Lowest level of an undecomino with free and hard walls

· A B · ·
· C D · ·
· E F G H
I J K · ·

In the union of these 11 unit squares, a particle has the energy ∫|∇ψ|² + ∮αψ², so that ∂ψ/∂n + αψ = 0 on the boundary. Here α = ∞ (hard, ψ = 0) along the bottom of GH; and α = 0 (free, or Neumann) on every other wall. Bound the lowest eigenvalue λ, in the continuum. Then bound the probabilities of some well-occupied squares.

Bounds, including those on probabilities, are rounded outwards (lower ones down, upper ones up). Gaps and the probabilities' ranges come from the printed bounds.

Along a straight run of squares, the energy per unit probability is at least the lowest level of an interval with the same length and end coefficients.

direction | runs | length | α at the ends | level ≥
along x | AB, CD | 2 | 0, 0 | 0
along x | EFGH | 4 | 0, 0 | 0
along x | IJK | 3 | 0, 0 | 0
along y | ACEJ, BDFK | 4 | 0, 0 | 0
along y | G, H | 1 | 0, ∞ | 2.4674
along y | I | 1 | 0, 0 | 0

No square's two runs are cheaper than A's, so slicing gives only λ ≥ 0.

From above, try a piecewise bilinear ψ with these corner values:

 · 17 17 17  ·  ·
 · 16 15 15  ·  ·
 · 14 12  8  1  0
14 13 10  0  0  0
14 13  9  8  ·  ·

Summed over A to K, ∫|∇ψ|² = (16 + 24 + 52 + 190 + 52 + 480 + 244 + 4 + 6 + 76 + 336)/6 = 740/3 and ∫ψ² = (9514 + 9228 + 7336 + 5716 + 5428 + 2256 + 292 + 4 + 6564 + 4594 + 1788)/36 = 13180/9. So λ ≤ 111/659 ≤ 0.1685.

Hersch's method gives each shared edge its own number p, and adds p∫ψ² over that edge to the energy on one side and −p∫ψ² on the other, which changes nothing in total. Each square then separates into intervals with these Robin coefficients at their ends (α at walls), and λ is at least the lowest square's level. The table gives each interval's two coefficients and its ground state, with rounded constants and coordinates measured within the square, and adds up the exact levels, each rounded down.

square | x ends: ground state | y ends: ground state | level ≥
A | (0, 0.02): cos(0.141x) | (0.06, 0): cos(0.243(1−y)) | 0.0198 + 0.0588 = 0.0786
B | (−0.02, 0): cosh(0.142(1−x)) | (0.11, 0): cos(0.326(1−y)) | −0.0202 + 0.1060 = 0.0858
C | (0, 0.11): cos(0.326x) | (0.04, −0.06): cosh(0.150y + 0.27) | 0.1060 − 0.0226 = 0.0834
D | (−0.11, 0): cosh(0.338(1−x)) | (0.36, −0.11): cos(0.440y − 0.69) | −0.1142 + 0.1940 = 0.0798
E | (0, 0.15): cos(0.378x) | (−0.02, −0.04): cosh(0.246y − 0.082) | 0.1427 − 0.0605 = 0.0822
F | (−0.15, 1.53): sin(0.880(1−x) + 0.52) | (−0.29, −0.36): cosh(0.830y − 0.36) | 0.7744 − 0.6884 = 0.0860
G | (−1.53, 1.41): cosh(1.54(1−x) + 1.6) | (∞, 0): sin(πy/2) | −2.3596 + 2.4674 = 0.1078
H | (−1.41, 0): cosh(1.54(1−x)) | (∞, 0): sin(πy/2) | −2.3857 + 2.4674 = 0.0817
I | (0, 0.09): cos(0.296x) | (0, 0): 1 | 0.0873
J | (−0.09, 0.17): cos(0.251x + 0.34) | (0, 0.02): cos(0.141y) | 0.0630 + 0.0198 = 0.0828
K | (−0.17, 0): cosh(0.424(1−x)) | (0, 0.29): cos(0.514y) | −0.1801 + 0.2640 = 0.0839

Hence λ ≥ 0.0786, set by A. Subdividing tightens this. Each row below uses the optimal p on its grid for the lower bound, and Rayleigh–Ritz with piecewise biquadratic functions for the upper one. Graded parts grow as 1:3:5:… from both ends.

parts per side | numbers p | functions | lower | upper | gap/upper | time
1 | 13 | 58 | 0.0835 | 0.1384 | 40% | 8 ms
2 equal | 70 | 204 | 0.0939 | 0.1305 | 28% | 20 ms
4 graded | 316 | 760 | 0.1067 | 0.1232 | 13% | 40 ms
8 graded | 1336 | 2928 | 0.1133 | 0.1204 | 5.9% | 0.1 s
16 graded | 5488 | 11488 | 0.1163 | 0.1193 | 2.5% | 0.9 s

Add a potential ±v where the ground state has probability P. As a trial state it gives λ(±v) ≤ λ ± vP, so with λ ≤ 0.1193, Hersch's lower bounds on λ(+v) and λ(−v) confine P.

place | v | λ(+v) ≥ | λ(−v) ≥ | proved range of P | best trial state
A | 0.2 | 0.1425 | 0.0810 | 11.6% to 19.2% | 15.5%
B | 0.2 | 0.1413 | 0.0824 | 11.0% to 18.5% | 14.8%
C | 0.5 | 0.1718 | 0.0422 | 10.5% to 15.5% | 13.0%
I | 0.2 | 0.1360 | 0.0821 | 8.3% to 18.6% | 12.8%